Which of P, Q, G, T1 and T2 are needed: the valence electrons of BeB²⁺ at 2.60 Å

BeB²⁺, with its nuclei 2.60 Å apart along z. We keep 3 electrons in 8 localized ROHF/cc-pVDZ orbitals of the doublet, and freeze the other 4. Filled in the mean field: 1 = s(B). Half filled: 2 = σ(Be–B). Empty: 3 = px(B), 4 = py(B), 5 = px(Be), 6 = py(Be), 7 = sp(Be), 8 = σ*(Be–B).

H = Σ h_pq E_pq + ½ Σ (pq|rs)(E_pq E_rs − δ_qr E_ps), where E_pq = a_p†a_q + b_p†b_q, and a and b annihilate up and down electrons. Our bounds are for this finite model, defined by these rounded integrals, with h_pq = h_qp, (pq|rs) = (qp|rs) = (rs|pq) and all others zero. Repulsion integrals under 5 were replaced by their mean field. All energies are in millihartree.
h11 = −1797, h22 = −1392, h33 = −1505, h44 = −1505, h55 = −1076, h66 = −1076, h77 = −1039, h88 = −1432, h12 = −2, h17 = −14, h18 = 84, h27 = 88, h28 = 122, h35 = −33, h46 = −33, h78 = −32
(11|11) = 484, (11|22) = 292, (11|33) = 462, (11|44) = 462, (11|55) = 201, (11|66) = 201, (11|77) = 194, (11|88) = 444, (22|22) = 365, (22|33) = 264, (22|44) = 264, (22|55) = 329, (22|66) = 329, (22|77) = 315, (22|88) = 300, (33|33) = 486, (33|44) = 435, (33|55) = 183, (33|66) = 180, (33|77) = 175, (33|88) = 414, (44|44) = 486, (44|55) = 180, (44|66) = 183, (44|77) = 175, (44|88) = 414, (55|55) = 368, (55|66) = 329, (55|77) = 335, (55|88) = 217, (66|66) = 368, (66|77) = 335, (66|88) = 217, (77|77) = 402, (77|88) = 208, (88|88) = 443
(12|12) = 42, (13|13) = 93, (14|14) = 93, (17|17) = 9, (18|18) = 82, (23|23) = 11, (24|24) = 11, (25|25) = 58, (26|26) = 58, (27|27) = 49, (28|28) = 67, (34|34) = 25, (38|38) = 22, (48|48) = 22, (56|56) = 20, (57|57) = 24, (58|58) = 14, (67|67) = 24, (68|68) = 14, (78|78) = 7
(11|12) = −33, (11|17) = 24, (11|18) = −48, (11|27) = −52, (11|28) = −77, (11|78) = −18, (22|12) = 34, (22|17) = −15, (22|18) = −15, (22|27) = −37, (22|28) = 38, (22|78) = −15, (33|12) = −48, (33|17) = 28, (33|18) = −28, (33|27) = −43, (33|28) = −79, (33|35) = −5, (33|78) = −14, (44|12) = −48, (44|17) = 28, (44|18) = −28, (44|27) = −43, (44|28) = −79, (44|46) = −5, (44|78) = −14, (55|12) = 44, (55|17) = −16, (55|18) = −14, (55|28) = 70, (66|12) = 44, (66|17) = −16, (66|18) = −14, (66|28) = 70, (77|12) = 40, (77|17) = −13, (77|18) = −16, (77|27) = 34, (77|28) = 62, (77|35) = −5, (77|46) = −5, (88|12) = −29, (88|17) = 19, (88|18) = −28, (88|27) = −45, (88|28) = −72, (88|78) = −16
(12|17) = −15, (12|18) = −32, (12|27) = −8, (12|28) = 41, (12|78) = −6, (13|23) = −23, (13|25) = 12, (13|37) = 11, (13|38) = −5, (14|24) = −23, (14|26) = 12, (14|47) = 11, (14|48) = −5, (15|25) = 11, (15|58) = 5, (16|26) = 11, (16|68) = 5, (17|27) = 6, (17|28) = −17, (18|27) = 8, (18|28) = −12, (18|78) = 10, (23|38) = −8, (24|48) = −8, (25|57) = 13, (25|58) = 28, (26|67) = 13, (26|68) = 28, (27|28) = 5, (27|78) = 15, (57|58) = 6, (67|68) = 6

We want the energy E of the lowest doublet to within 0.5. In which order should the standard conditions be added, and which make others redundant? The variational 2-RDM (two-electron reduced density matrix) lower bound, or bootstrap, is a semidefinite program. Its unknowns are the one- and two-body moments (expectation values), and it minimizes ⟨H⟩ under conditions that the true state meets. The moments that it finds, the minimizer, need not be those of any state. They can be taken real, and averaged over spin rotations and the changes of orbitals' signs that leave H unchanged. For an open shell, averaging over rotations makes the program smaller but the bound weaker. They obey the sum rules ⟨N⟩ = 3, ⟨E_pq N⟩ = 3⟨E_pq⟩ and ⟨S²⟩ = ¾. The usual conditions are ⟨O†O⟩ ≥ 0 for every O that removes two electrons (the P condition), adds two (Q) or moves one (G), and each splits into a singlet and a triplet block by the spin of O. We start with Q alone. We leave aside doublet T2, which is by far the largest block. At each step we try several further conditions, and keep the cheapest that meets the target, or else the cheapest that gains at least half as much as the best.

For orbital 1, say, α1 = a1†a1, β1 = b1†b1, α1′ = 1 − α1, n1 = E11, m1 = 2 − n1, q1 = n1 − 1, S1 is its spin, and z1, s1 and d1 project on zero, single and double occupation. A configuration lists the number of electrons in each orbital. The upper bound comes from a truncated configuration-interaction (CI) trial state, here CISD (up to two electrons moved from 21000000), at −4012.122. Its main configurations, with their weights rounded down, are 21000000 91.1%, 11000001 2.0%, 01200000 1.9%, 01020000 1.9%, 01000002 1.3%, 10200000 0.29%. We build several such states with the help of full CI, which is affordable here, and pick one with a small error. Full CI also guides the search, by showing how much is left to gain. Numbers are computed in floating point unless they are called proved. Proved bounds are rounded outwards. Unproved energies and gains can be off by 1 in their last digit, as we round them so that they add up. Working uses the printed numbers, an expectation value given without working uses the unrounded moments, and a 0 may be a small number rounded.

Step 1. Q alone gives −12660.885, which leaves a gap of 8648.763. We show a few of the moments, rounded, in units of 10⁻³. We mostly pick ones that differ a lot from the trial state's, or that a test below depends on.
moment | meaning | trial state | minimizer
d7 | sp(Be) doubly occupied | 0 | −4645
d8 | σ*(Be–B) doubly occupied | 14 | −4163
n7 | electrons in sp(Be) | 3 | −3773
n7n8 | electrons in sp(Be) times electrons in σ*(Be–B) | 2 | 39955
S7·S8 | spin correlation of sp(Be) and σ*(Be–B) | 0 | −2928
E72 | an electron from σ(Be–B) to sp(Be) | −11 | −1721
E82 | an electron from σ(Be–B) to σ*(Be–B) | −45 | 1968
Against the trial state, the minimizer changes the terms of H that move no electrons by −4503.77. Among the others, it saves most on moving an electron from σ(Be–B) to σ*(Be–B) (−2918.16), then an electron from σ(Be–B) to sp(Be) (−973.35).

To find the numbered tests, we scan thousands of simple inequalities at the minimizer, and pick a few that it breaks, favouring short ones with a large estimated gain.

(1) An orbital that is empty or doubly occupied acts as a spin ½ (Anderson's pseudospin), which adding a pair flips. W = ¼[(n7 − 1)(n8 − 1) + (E78² + E87²)] is a product of the pseudospins of sp(Be) and σ*(Be–B). It is ¼ or −¾ if neither is singly occupied, and otherwise 0. So W ≤ ¼(1 − s7).
⟨¼(1 − s7) − W⟩ = ⟨¼ n8 + ½ d7 − ¼ n7n8 − ½ E87²⟩ = ¼(−3552) + ½(−4645) − ¼(39955) − ½(446) ≈ −13422, which is impossible. The trial state gives 12.4.

(2) This tests the spins and occupations of sp(Be) and σ*(Be–B) with the G operators u = a8†a7 and v = b8†b7.
⟨u†u⟩ = ⟨α7α8′⟩ = ⟨½ n7 − ¼ n7n8 − ⅓ S7·S8⟩ = ½(−3773) − ¼(39955) − ⅓(−2928) ≈ −10899, which is already impossible
⟨v†v⟩ = ⟨β7β8′⟩ = ⟨½ n7 − ¼ n7n8 − ⅓ S7·S8⟩ = ½(−3773) − ¼(39955) − ⅓(−2928) ≈ −10899, which is already impossible
⟨u†v⟩ = ⟨a7†b8†b7a8⟩ = ⟨−⅔ S7·S8⟩ = −⅔(−2928) = 1952
For O = u − v, ⟨O†O⟩ = −10899 + (−10899) − 2(1952) = −25702, which is impossible. The trial state gives 1.6.

Erdahl's T1 condition is ⟨O†O + OO†⟩ ≥ 0 for any sum O of products of three annihilators. The three-body terms cancel. T2 is like T1, but for products of a creator followed by two annihilators. Doublet or quartet limits O to that spin.
A condition's cost is its number of Lagrange multipliers: one for an equation or inequality, and r(r + 1)/2 for each spin block with r rows, which makes 6304 for P, Q and G. Its least eigenvalue is that of its matrix at the current minimizer, in the moments' units, with a row for each distinct product of operators. Its gain is the rise in the bound when we add it and solve again.
condition | cost | least eigenvalue | gain
singlet P | 666 | −5407 | 4145.840
triplet P | 406 | −2314 | 5058.996
singlet G | 2080 | −34889 | 8539.666
triplet G | 2080 | −17303 | 6821.458
doublet T1 | 14196 | −5441 | 6532.136
quartet T1 | 1596 | −2320 | 3815.515
quartet T2 | 25200 | −17488 | 8382.468
We keep triplet P, and the gap falls to 3589.767.

Step 2.
moment | meaning | trial state | minimizer
d7 | sp(Be) doubly occupied | 0 | −2274
n7n8 | electrons in sp(Be) times electrons in σ*(Be–B) | 2 | 6050
S3·S5 | spin correlation of px(B) and px(Be) | 0 | −2386
S7·S8 | spin correlation of sp(Be) and σ*(Be–B) | 0 | −4432
E82 | an electron from σ(Be–B) to σ*(Be–B) | −45 | 493

(3) This tests a diagonal element of P on sp(Be), with u = a7b7.
⟨u†u⟩ = ⟨α7β7⟩ = ⟨d7⟩ = −2274, which is impossible. The trial state gives 0.1.

(4) X = n8 − n6 − 2 n7 takes integer values, so X² ≥ X.
⟨X⟩ = ⟨n8 − n6 − 2 n7⟩ = −1033 − 945 − 2(−1321) = 664
⟨X²⟩ = ⟨n6 + 4 n7 + n8 + 2 d6 + 8 d7 + 2 d8 + 4 n6n7 − 2 n6n8 − 4 n7n8⟩ = 945 + 4(−1321) + (−1033) + 2(−19) + 8(−2274) + 2(−2013) + 4(−1185) − 2(−474) − 4(6050) = −55620
⟨½X(X − 1)⟩ = ½(−55620) − ½(664) = −28142, which is impossible. The trial state gives 18.6.

condition | cost | least eigenvalue | gain
singlet P | 666 | −2635 | 3559.482
singlet G | 2080 | −6740 | 3499.379
triplet G | 2080 | −4676 | 2593.311
doublet T1 | 14196 | −1211 | 2337.146
quartet T1 | 1596 | −500 | 159.785
quartet T2 | 25200 | −4526 | 3356.785
The last addition has cut the gain of quartet T1 from 3815.515 to 159.785. We keep singlet P, and the gap falls to 30.285.

Step 3.
moment | meaning | trial state | minimizer
q2 | excess electrons in σ(Be–B) | −6 | −166
s2 | σ(Be–B) singly occupied | 985 | 828
z1 | s(B) empty | 56 | 135
S1·S2 | spin correlation of s(B) and σ(Be–B) | −12 | 24
E31² | a pair from s(B) to px(B) | −267 | −423

(5) An odd number of electrons in σ(Be–B) leaves a net spin. With Y = q2 and T = 2 S1 − S2, Y + 2Tz is odd, so its square is at least 1, and averaging over rotations gives 3Y² + 4T² ≥ 3.
⟨Y²⟩ = ⟨1 − s2⟩ = 1000 − 828 = 172
⟨T²⟩ = ⟨3 s1 + ¾ s2 − 4 S1·S2⟩ = 3(−105) + ¾(828) − 4(24) = 210
⟨3Y² + 4T² − 3⟩ = 3(172) + 4(210) − 3000 = −1644, which is impossible. The trial state gives 570.

(6) This tests the spins and occupations of s(B) with the G operators u = α1′ and v = β1′.
⟨u†u⟩ = ⟨α1′⟩ = ⟨½ m1⟩ = ½(165) = 82.5
⟨v†v⟩ = ⟨β1′⟩ = ⟨½ m1⟩ = ½(165) = 82.5
⟨u†v⟩ = ⟨α1′β1′⟩ = ⟨z1⟩ = 135
For O = u − v, ⟨O†O⟩ = 82.5 + 82.5 − 2(135) = −105, which is impossible. The trial state gives 32.

condition | cost | least eigenvalue | gain
singlet G | 2080 | −71 | 23.844
triplet G | 2080 | −65 | 12.022
doublet T1 | 14196 | −37 | 11.907
quartet T1 | 1596 | 17 | 0.000
quartet T2 | 25200 | −82 | 22.429
We keep singlet G, and the gap falls to 6.441.

Step 4. The unit is now 10⁻⁴.
moment | meaning | trial state | minimizer
d8 | σ*(Be–B) doubly occupied | 138 | 207
S1·S2 | spin correlation of s(B) and σ(Be–B) | −117 | 4
S2·S3 | spin correlation of σ(Be–B) and px(B) | 0 | 87
S2·S4 | spin correlation of σ(Be–B) and py(B) | 0 | 87
E81² | a pair from s(B) to σ*(Be–B) | −2211 | −2730
Against the trial state, the minimizer changes the terms of H that move no electrons by +5.91. Among the others, it saves most on moving a pair from s(B) to σ*(Be–B) (−4.25), then a pair from s(B) to px(B) (−3.43), then a pair from s(B) to py(B) (−3.43).

(7) Let T = S2 + S6 + S8, the spin of σ(Be–B), py(Be) and σ*(Be–B), and X = s2 − s6 − s8. If just 2 is singly occupied, X = 1 and a spin is left over, so T² ≥ ¾. Otherwise X ≤ 0. So T² ≥ ¾X.
⟨T² − ¾X⟩ = ⟨(3/2) s6 + (3/2) s8 + 2 S2·S6 + 2 S2·S8 + 2 S6·S8⟩ = (3/2)(7) + (3/2)(117) + 2(1) + 2(−163) + 2(0) = −138, which is impossible. The trial state gives 224.

(8) This tests the spins and occupations of σ(Be–B) and py(B) with the T2 operators u = b4†b2a4, v = α4a2 and w = β4a2, writing (u,v) for ⟨u†v + vu†⟩.
(u,u) = ⟨β2α4β4′ + β2′α4′β4⟩ = ⟨½ n4 − d4 − ⅔ S2·S4⟩ = ½(532) − 266 − ⅔(87) = −58, which is already impossible
(v,v) = ⟨α2α4 + α2′α4⟩ = ⟨½ n4⟩ = ½(532) = 266
(w,w) = ⟨α2β4 + α2′β4⟩ = ⟨½ n4⟩ = ½(532) = 266
(u,v) = ⟨−a2†b4†b2a4⟩ = ⟨⅔ S2·S4⟩ = ⅔(87) = 58
(u,w) = ⟨a2†b4†b2a4⟩ = ⟨−⅔ S2·S4⟩ = −⅔(87) = −58
(v,w) = ⟨α4β4⟩ = ⟨d4⟩ = 266
For O = 2u − v + w, (O,O) = 4(−58) + 266 + 266 − 4(58) + 4(−58) − 2(266) = −696, which is impossible. The trial state gives 17.

condition | cost | least eigenvalue | gain
triplet G | 2080 | −92 | 2.444
doublet T1 | 14196 | −63 | 0.589
quartet T1 | 1596 | 221 | 0.000
quartet T2 | 25200 | −169 | 3.778
We keep triplet G, and the gap falls to 3.997.

Step 5.
moment | meaning | trial state | minimizer
q2 | excess electrons in σ(Be–B) | −60 | −182
m1q2 | holes in s(B) times excess electrons in σ(Be–B) | −21 | −221
S2·S3 | spin correlation of σ(Be–B) and px(B) | 0 | 44
S2·S4 | spin correlation of σ(Be–B) and py(B) | 0 | 44
E31² | a pair from s(B) to px(B) | −2667 | −2887

(9) This tests the spins and occupations of σ(Be–B), px(B) and py(B) with the T2 operators u = b3†b2a3 and v = b4†b2a4.
(u,u) = ⟨β2α3β3′ + β2′α3′β3⟩ = ⟨½ n3 − d3 − ⅔ S2·S3⟩ = ½(507) − 250 − ⅔(44) ≈ −25.8, which is already impossible
(v,v) = ⟨β2α4β4′ + β2′α4′β4⟩ = ⟨½ n4 − d4 − ⅔ S2·S4⟩ = ½(507) − 250 − ⅔(44) ≈ −25.8, which is already impossible
(u,v) = ⟨−a3†b4†b3a4⟩ = ⟨⅔ S3·S4⟩ = ⅔(1) ≈ 0.7
For O = u + v, (O,O) = −25.8 + (−25.8) + 2(0.7) ≈ −50, which is impossible. The trial state gives 5.7.

condition | cost | least eigenvalue | gain
doublet T1 | 14196 | −68 | 0.381
quartet T1 | 1596 | 223 | 0.000
quartet T2 | 25200 | −59 | 1.336
We keep quartet T2, and the gap falls to 2.661.

We stop here, at our limit of five steps.

The bound falls short of the target.

T2′ extends T2 by letting each of its two squares add its own single annihilators, on any of the same orbitals, to O.
We are left with singlet Q, triplet Q, triplet P, singlet P, singlet G, triplet G and quartet T2, which cost 31504 and leave 2.661. For comparison, P, Q and G leave 3.997, and all nine blocks leave 2.420. Adding all of T2′ to those, at a cost of 164856, would leave 0.112.

For the member of the multiplet with Sz = S, which S₊ annihilates, instead of the average over rotations, P, Q and G alone would cost 18200 and leave an energy gap of 0.348.

For the conditions that we kept, the Lagrange multipliers write H as a constant plus terms with nonnegative expectation values (a sum-of-squares certificate, too long to print). Rounding them and the trial state, checking in exact arithmetic and rounding the result outwards proves −4014.784 ≤ E ≤ −4012.122.
Evaluating the certificate in the trial state shows where the remaining gap is, rounded so as to add up: 0.269 in singlet Q, 0.080 in triplet P, 0.293 in singlet P, 1.131 in singlet G, 0.014 in triplet G and 0.874 in quartet T2. The other condition has under 0.001. Full CI gives −4012.211, so 0.089 of the gap is the trial state's own error.